A donor in a parabolic wire

The confinement has ω_x = 0.1 and ω_y = 0.5. In effective atomic units and without spin, H = ½p² + 0.005x² + 0.125y² − 1/r. Enclose E, the second level with odd parity under x → −x, even parity under y → −y and even parity under z → −z, in the 3D continuum.

Bounds, including intermediate ones, are rounded outwards (lower ones down, upper ones up). Gaps and percentages come from the printed numbers.

Expanded, H = H₀ − 1/r with H₀ = ½p² + 0.005x² + 0.125y². Its normal modes have Ω = 0.1 along x, with one quantum of 0.1 for the odd parity; Ω = 0.5 along y, and motion along z is free. So its spectrum in the sector starts at E₀ = 0.4.

Dropping the harmonic terms leaves the Coulomb level n = 3, so E ≥ −1/18. Giving 0.225p² to the attraction puts its level n = 3 at −(1/18)/0.45. Then H₀ − 0.225p² starts at 0.4·√0.55 ≥ 0.29664. Together, E ≥ 0.17318.

To prove E ≥ ε, show that H − ε has at most one negative eigenvalue. For a share t of the kinetic energy, write H − ε = [t(p² + λ²)/2 − 1/r] + W. The bracket is diagonal in the Sturmians, which are Coulomb functions with the common exponent λ and ⟨1/r⟩ = 1. Its entries are tλn − 1, with n = radial nodes + ℓ + 1, so only the first few are negative. If W ≥ 0, then W ≥ WP(PWP)⁻¹PW for any projector P (Aronszajn), and with P on a few Sturmians that leaves a finite matrix. For one function φ, with w = ⟨s, Wφ⟩ on each Sturmian s, the determinant changes sign, so that one negative eigenvalue is lifted, if ⟨φ, Wφ⟩ + Σw²/(tλn − 1) < 0. Sturmians left out of a table have w = 0.

Take t = 0.45, λ = 0.7 and ε = 0.18. Then H₀ − 0.225p² starts at 0.4·√0.55 ≥ 0.29664. That is at least ε + tλ²/2 = 0.29025, so W ≥ 0. For the single Sturmian φ with nℓ, abs(m) = 3p, 1,
  Wφ = [1.155/r − 0.425 + 0.005x² + 0.125y²]φ.
The table has each operator's element between s and φ at λ = 1. By scaling, w is their sum with the weights −0.425/0.7 ≈ −0.60714, 0.005/0.7³ ≈ 0.014577 and 0.125/0.7³ ≈ 0.36443, plus 1.155 for s = φ.
s (nℓ, abs(m)) | overlap | x² | y² | w | tλn − 1 | w²/(tλn − 1)
2p, 1 | −1 | −27/2 | −9/2 | −1.230 | −0.37 | −4.089
3p, 1 | 3 | 36 | 12 | 4.232 | −0.055 | −325.6
4p, 1 | −√10/2 | −27√10/2 | −9√10/2 | −4.848 | 0.26 | 90.40
4f, 3 | 0 | −15 | 15 | 5.248 | 0.26 | 105.9
4f, 1 | 0 | 3√15 | √15 | 1.581 | 0.26 | 9.614
5p, 1 | 0 | 54√5/5 | 18√5/5 | 3.286 | 0.575 | 18.78
5f, 3 | 0 | 21√2/2 | −21√2/2 | −5.195 | 0.575 | 46.94
5f, 1 | 0 | −21√30/10 | −7√30/10 | −1.565 | 0.575 | 4.260
6p, 1 | 0 | −9√35/10 | −3√35/10 | −0.7244 | 0.89 | 0.5896
6f, 3 | 0 | −9/2 | 9/2 | 1.574 | 0.89 | 2.784
6f, 1 | 0 | 9√15/10 | 3√15/10 | 0.4742 | 0.89 | 0.2527
The last column and ⟨φ, Wφ⟩ = 4.232 add up to −46 < 0. That lifts one of the two negative eigenvalues, so E ≥ 0.18.

Now P takes all Sturmians with n ≤ N. The upper bound is Rayleigh–Ritz's in the same shells, with its own λ, and both are checked in interval arithmetic.
N | functions | λ | t | lower | upper | gap/binding | seconds, given λ
3 | 2 | 0.95 | 0.27 | 0.219 | 0.85 | 6.5 | 0.03
4 | 5 | 0.8 | 0.3 | 0.233 | 0.56 | 3.4 | 0.02
6 | 14 | 1 | 0.2 | 0.257 | 0.396 | 1.4 | 0.03
8 | 30 | 1.5 | 0.092 | 0.276 | 0.344 | 0.70 | 0.03
11 | 70 | 1.2 | 0.118 | 0.290 | 0.322 | 0.33 | 0.1
15 | 168 | 1.5 | 0.078 | 0.2963 | 0.3070 | 0.11 | 0.2
21 | 440 | 1.5 | 0.075 | 0.2998 | 0.3025 | 0.028 | 0.9
The binding energy obeys 0.0975 ≤ E₀ − E ≤ 0.1002, and relative gaps use its lower end. The earlier lower bounds fall short of the best upper one by 367% (free atom), 133% (shared kinetic energy) and 126% (one-function projection).

Keeping only the lowest angular momenta, at N = 15 and the same λ, with t searched afresh:
max ℓ | its weight in ψ at N = 21 (uncertified) | lower | upper
1 | 0.2209 | 0.17 | 0.72
3 | 0.4267 | 0.236 | 0.48
5 | 0.2108 | 0.260 | 0.384
7 | 0.0869 | 0.280 | 0.342
9 | 0.0342 | 0.290 | 0.322

The best Ritz function's moments (uncertified) are ⟨1/r⟩ ≈ 0.165, ⟨x²⟩ ≈ 13.6, ⟨y²⟩ ≈ 0.995 and ⟨z²⟩ ≈ 49.9.

Other levels, bounded the same way:
sector | level | lower | upper | level − E ≥ | ≤
even in x, even in y, even in z | 1 | −0.407417 | −0.407416 | −0.709917 | −0.707216
even in x, even in y, odd in z | 1 | 0.082267 | 0.082291 | −0.220233 | −0.217509
odd in x, even in y, odd in z | 1 | 0.25542 | 0.25589 | −0.04708 | −0.04391
odd in x, even in y, even in z | 1 | 0.111636 | 0.111639 | −0.190864 | −0.188161

Varying a factor on the confining frequencies:
factor | E₀ | binding at least | at most
0.3 | 0.12 | 0.083315 | 0.083343
0.7 | 0.28 | 0.0922 | 0.0938
1 | 0.4 | 0.0975 | 0.1002